A band-filling lower bound for the infinite-U Hubbard model on the honeycomb lattice at n = 1/2

Spin-½ electrons move on an infinite two-dimensional lattice with sites A and B in each cell, and the operators c are projected so that no site is doubly occupied. Each cell's bonds, with the far end's cell offset in brackets, are A–B, B–A(1,0), B–A(0,1). Each site has three bonds.

  H = −Σ_bonds t T_ij,

with T_ij = Σ_σ (c†_iσ c_jσ + h.c.) and n_i = n_i↑ + n_i↓. Here t = 1. There are n = 1/2 electrons per site, or 1 per cell, and e is the ground-state energy per site. How well does Pauli's principle for the projected operators bound e?

Bounds are rounded outwards (lower ones down, upper ones up), and a tiny safety margin can shift even round values. Gaps and percentages come from the printed numbers.

All sites are equivalent, so a ground state averaged over lattice symmetries and spin rotations has ⟨n_iσ⟩ = 1/4. The projected operators obey {c_iσ, c†_jσ} = δ_ij (1 − n_i,−σ), so a level ε of the hopping matrix holds at most 3/4 of an electron of each spin. For any μ,
  e ≥ 0.5μ + 2 avg f(ε), with f = min(0, τ) and τ = (3/4)(ε − μ),
where avg is the mean over the levels.

At wave vector k the levels solve ε² − 3 − 2 cos k₁ − 2 cos k₂ − 2 cos(k₁ − k₂) = 0. Let w sum the products of t over the walks of j steps from A to each site. By j:
    1: 1 on B(−1,0), B(0,−1), B. Σw² = 3.
    2: 3 on A; 1 on A(−1,0), A(−1,1), A(0,−1), A(0,1), A(1,−1), A(1,0). Σw² = 15.
    3: 5 on B(−1,0), B(0,−1), B; 2 on B(−1,−1), B(−1,1), B(1,−1); 1 on B(−2,0), B(−2,1), B(0,−2), B(0,1), B(1,−2), B(1,0). Σw² = 93.
    4: 15 on A; 8 on A(−1,0), A(−1,1), A(0,−1), A(0,1), A(1,−1), A(1,0); 2 on A(−2,1), A(−1,−1), A(−1,2), A(1,−2), A(1,1), A(2,−1); 1 on A(−2,0), A(−2,2), A(0,−2), A(0,2), A(2,−2), A(2,0). Σw² = 639.
    5: 31 on 3 sites; 18 on 3 sites; 11 on 6 sites; 3 on 6 sites; 2 on 3 sites; 1 on 6 sites. Σw² = 4653.
    6: 93 on A; 60 on 6 sites; 24 on 6 sites; 15 on 6 sites; 3 on 12 sites; 1 on 6 sites. Σw² = 35169.
The moment M_j = avg ε^j is (−1)^j w at the start, and M_2j = Σw². So M_2 = 3, M_4 = 15, M_6 = 93 and M_8 = 639, and odd ones vanish.

A site's |t| add up to 3, so x = ε/3 lies in [−1, 1], and any polynomial p(x) ≤ f there gives a bound. It suffices that p ≤ 0 and p ≤ τ, which exact root isolation confirms. The mean of x^j is M_j/3^j.
  μ = −0.6: τ = 0.75ε + 0.45, p = −0.92x² + 0.757x − 0.156, and −0.3 + 2(−0.156 − 0.92 × 1/3) gives e ≥ −1.2254.
  μ = −1.4: τ = 0.75ε + 1.05, p = −0.416x⁴ + 0.695x³ − 0.333x² + 0.035x − 0.002, and −0.7 + 2(−0.002 − 0.333 × 1/3 − 0.416 × 5/27) gives e ≥ −1.0801.
  μ = −1.2: τ = 0.75ε + 0.9, p = 0.875x⁶ − 0.691x⁵ − 1.262x⁴ + 1.404x³ − 0.287x² − 0.037x − 0.003, and −0.6 + 2(−0.003 − 0.287 × 1/3 − 1.262 × 5/27 + 0.875 × 31/243) gives e ≥ −1.0415.
For the last, with each entry rounded from its exact value:
ε | τ | f | p
−3 | −1.350 | −1.350 | −1.353
−2.25 | −0.788 | −0.788 | −0.809
−1.5 | −0.225 | −0.225 | −0.275
−0.75 | 0.338 | 0 | −0.038
0 | 0.900 | 0 | −0.003
0.75 | 1.463 | 0 | −0.014
1.5 | 2.025 | 0 | −0.005
2.25 | 2.588 | 0 | −0.007
3 | 3.150 | 0 | −0.001

Upper bounds come from trial states. Uncorrelated sites, filled at random, have energy 0. A Fermi sea with one fixed spin direction on each site (a net spin of 0.25 per site) gives e ≤ −0.7872. Separate strips holding 11/12 of the bonds, in matrix-product states of bond dimension 50, give e ≤ −0.7393. A gap is the distance from a lower bound to −0.7872, relative to the energy 0.7872 gained over the uncorrelated sites.

Higher degrees use longer walks:
highest degree allowed | μ | lower bound | gap | seconds
2 | −0.6 | −1.2254 | 56% | <0.1
4 | −1.4 | −1.0801 | 37% | <0.1
6 | −1.2 | −1.0415 | 32% | <0.1
8 | −1.16 | −1.0173 | 29% | <0.1
12 | −1.2 | −1.0008 | 27% | 0.1
16 | −1.13 | −0.9922 | 26% | 0.2
24 | −1.13 | −0.9868 | 25% | 0.3

Without the projection, the degree-24 bound on the free band is −1.0993, a gap of 40%. The table's last row closes 36% of that.

Anderson's bound instead spreads one cell of H − μN over equivalent terms of an operator h on the sites A01 B01 A02 B10 A11 B11, numbered from 1, and takes its lowest level over all particle numbers. Sites are named by position, so B10 is site B of cell (1,0). The best weights, at μ = 0, round to
  h = −2.02(T_12 + T_23 + T_45 + T_56)/4 − 0.98 T_25 − 0.03(n_1 + n_3 + n_4 + n_6)/4 + 0.03(n_2 + n_5)/2.
With 0, 1, 2, … electrons the lowest levels are about 0.00, −1.35, −1.778, −1.825, −1.791, −1.37, 0.00. The proved minimum gives e ≥ −1.8250/2 = −0.9125.
Below, n varies, and new upper bounds are from mean-field states.
n | no projection | degree 24 | cluster | upper bound
1/8 | −0.3492 | −0.3473 | −0.3751 | −0.3211
1/4 | −0.6457 | −0.6311 | −0.6751 | −0.5465
1/2 | −1.0993 | −0.9868 | −0.9125 | −0.7872
3/4 | −1.4048 | −0.9077 | −0.6751 | −0.5465
7/8 | −1.5144 | −0.5700 | −0.3751 | −0.3211
The cluster beats the degree-24 bound at n = 1/2, 3/4 and 7/8.

Result: −0.9125 ≤ e ≤ −0.7872, a gap of 16%. The lower bound comes from the cluster, as worked above.